Josephson array at offset charge 1/4 on the strained honeycomb lattice: moment bootstrap

On the infinite strained honeycomb lattice (zigzag chains, joined by vertical bonds), each site has a phase θ and an integer charge n = −i∂/∂θ. A site has 2 zigzag bonds and 1 vertical bond. With ν = n − 1/4 and θ_ij = θ_i − θ_j,
H = ½ Σ ν_i² − (1/8) Σ_zigzag cos θ_ij − ¼ Σ_vertical cos θ_ij.
Bound the ground-state energy per site, e.

Bounds and proved ranges are rounded outwards (lower ends down, upper ends up). Gaps come from the rounded bounds.

A first lower bound is an uncertainty relation. Let C + iS = (1/8) Σ_zigzag exp i(θ − θ_j) + ¼ exp i(θ − θ_vertical) around a site, so that C² + S² ≤ 1/4. For A = ν − i(3/4)S, A†A ≥ 0 reads ν² ≥ ¾C − (9/16)S². A site's energy is at least ½ν² − ½C ≥ (9/32)C² − (1/8)C − 9/128, so e ≥ −97/1152. Using instead ν² ≥ 1/16 and C ≤ 1/2 gives −7/32.

Trial states give the upper bounds 0.0239 from a mean-field product with ⟨n⟩ = 0.11 and |⟨exp iθ⟩| = 0.46; 0.0126 from a product of clusters of 4 sites. A pair gas starts from n = 0 everywhere, with energy 0.03125. Exciting a bond to the normalized first-order correction to its two sites costs Δ = 1, with matrix element τ = 0.08839 and 0.1768 on zigzag and vertical bonds. Let ψ be the square root of a distribution that excites disjoint bonds with weight y² each, y = 0.082 and 0.17. As ψ ≥ 0 and no off-diagonal element of H is positive, other hops can be dropped, and a bond that is excited with probability w adds at most w(Δ − 2τ/y). The monomer–dimer recursion gives w ≥ 0.006237 and 0.02739. With 1 and 1/2 bonds per site that adds at most −0.02199, so e ≤ 0.0093.

The bootstrap works with the moments of a large periodic lattice's ground state, which stays a ground state when averaged over the space group, complex conjugation and the global phase. Let 1 be a neighbour of site 0 across a zigzag bond and 2 be a neighbour across a vertical bond, with a prime for another such neighbour, and average over the choices. Products are Weyl-ordered. Then
e = ½⟨ν²⟩ − (1/8)⟨cos(θ₀ − θ₁)⟩ − (1/8)⟨cos(θ₀ − θ₂)⟩.
Minimizing this under constraints that the ground state obeys gives a lower bound. For any operators O, the matrix ⟨O†O′⟩ is positive (positivity), and ⟨[H, O]⟩ = 0 (stationarity). As no O can lower the energy, the matrix G(O, O′) = ½⟨O†[H, O′] + O′†[H, O]⟩ is positive too (stability). For example,
⟨[H, ν₀ exp i(θ₀ − θ₁)]⟩ = −1/16 − (1/16)⟨cos(θ₁ − θ₁′)⟩ − (1/8)⟨cos(θ₁ − θ₂)⟩ − ⟨ν₀ν₁ cos(θ₀ − θ₁)⟩ + ⟨ν₀² cos(θ₀ − θ₁)⟩ + (1/16)⟨cos(2θ₀ − 2θ₁)⟩ + (1/16)⟨cos(2θ₀ − θ₁ − θ₁′)⟩ + (1/8)⟨cos(2θ₀ − θ₁ − θ₂)⟩ = 0
⟨[H, ν₀ exp i(θ₀ − θ₂)]⟩ = −1/8 − (1/8)⟨cos(θ₁ − θ₂)⟩ − ⟨ν₀ν₂ cos(θ₀ − θ₂)⟩ + ⟨ν₀² cos(θ₀ − θ₂)⟩ + (1/8)⟨cos(2θ₀ − 2θ₂)⟩ + (1/8)⟨cos(2θ₀ − θ₁ − θ₂)⟩ = 0
G(exp(iθ), exp(iθ)) = 1/2 + ⟨ν⟩
G(exp(−iθ), exp(−iθ)) = 1/2 − ⟨ν⟩
G(exp i(θ₀ − θ₁), exp i(θ₀ − θ₁)) = 1

The first rung is positivity for the operators 1, ν₀, and ν_j and exp ±iθ_0j for the 3 neighbours j of site 0. Later rungs add stationarity and stability, which grow with the moments in use, and these groups of operators (not counting any that the first rung has):
phases (19 operators): exp iθ within three steps
far (51 operators): ν and exp iθ_ij on bonds with an end within two steps
two-step (18 operators): exp iθ_ik for two-step paths ijk that contain site 0
doubles (24 operators): exp 2iθ_ij on bonds at site 0, and exp ±i(θ_ji + θ_jk) for paths ijk that contain site 0
kicks (40 operators): exp iθ_i times 1, ν_i, ν_j or exp iθ_ij, and adjoints, on the same bonds
currents (12 operators): ν_i exp ±iθ_ij there
integers: ⟨O†N(N − 1)O′⟩ is positive for phase factors O, as N = n₀ or n₀ + n_j is a whole number
Each dual certificate is checked in interval arithmetic. Its residual is controlled by a priori bounds from ⟨ν²⟩ ≤ 0.57, which holds because e is at most the energy of n = 0.

Each row keeps the earlier constraints. Where there was a choice, the first column shows the gap that each candidate would leave, and the best was taken. Gaps to 0.0093 are relative to the best trial state's gain over the state n = 0, which is 1/32 − 0.0093 ≈ 0.0220.
gap if added | added | moments | largest matrix | e ≥ | gap | seconds (other candidates excluded)
– | first rung | 19 | 11 | −0.0655 | 340% | 0.02
phases 340%, far 311%, two-step 284%, doubles 246%, kicks 211%, currents 212%, integers 269%, stationarity 340%, stability 340% | kicks | 67 | 20 | −0.0371 | 211% | 0.03
phases 211%, far 210%, two-step 204%, doubles 211%, currents 211%, integers 103%, stationarity 205%, stability 211% | integers | 101 | 20 | −0.0134 | 103% | 0.06
phases 103%, far 103%, two-step 99%, doubles 102%, currents 98%, stationarity 97%, stability 103% | stationarity | 101 | 20 | −0.0121 | 97% | 0.04
phases 95%, far 93%, two-step 92%, doubles 97%, currents 87%, stability 97% | currents | 103 | 23 | −0.0098 | 87% | 0.05
phases 85%, far 69%, two-step 71%, doubles 80%, stability 87% | far | 322 | 74 | −0.0059 | 69% | 0.2
phases 69%, two-step 62%, doubles 62%, stability 69% | two-step | 568 | 92 | −0.0043 | 62% | 0.4
phases 62%, doubles 54%, stability 62% | doubles | 879 | 116 | −0.0026 | 54% | 1
phases 54%, stability 54% | phases | 923 | 116 | −0.0026 | 54% | 1
– | stability | 1045 | 116 | −0.0026 | 54% | 2
The last rung has 83 stationarity equations. Its gap is 169% without integers, 82% without currents, 65% without stationarity, 62% without far, 62% without two-step, 62% without doubles and still 54% without any one of phases, kicks or stability.

Some optimal moments of the first and last rungs follow. They are uncertified, and quantities at an optimum use their unrounded values. Extremizing a moment on the last rung, with the energy held below the best trial state's, proves a range for it. A dash marks a first-rung moment that isn't in e.
moment | first rung | last rung | proved range
⟨ν⟩ | – | −0.17 | −0.27 to 0.03
⟨ν²⟩ | 0.09 | 0.16 | 0.09 to 0.25
⟨cos(θ₀ − θ₁)⟩ | 0.43 | 0.29 | 0.08 to 0.44
⟨cos(θ₀ − θ₂)⟩ | 0.45 | 0.36 | 0.18 to 0.50
⟨ν₀ν₁⟩ | – | 0.01 | −0.10 to 0.07
⟨cos(2θ₀ − 2θ₁)⟩ | – | 0.002 | −0.07 to 0.08
The bounds leave open whether the mean charge ⟨n⟩ = ⟨ν⟩ + 1/4 is exactly 0. In all, −0.0026 ≤ e ≤ 0.0093.

With kicks, integers, stationarity, currents and far added, at other Josephson couplings:
factor | e ≥ | trial state's e | ⟨ν⟩
1/4 | 0.02965 | 0.02980 | −0.2506 to −0.2489
1/2 | 0.0242 | 0.0255 | −0.255 to −0.231
2 | −0.123 | −0.087 | −0.30 to 0.24
4 | −0.425 | −0.380 | −0.30 to 0.30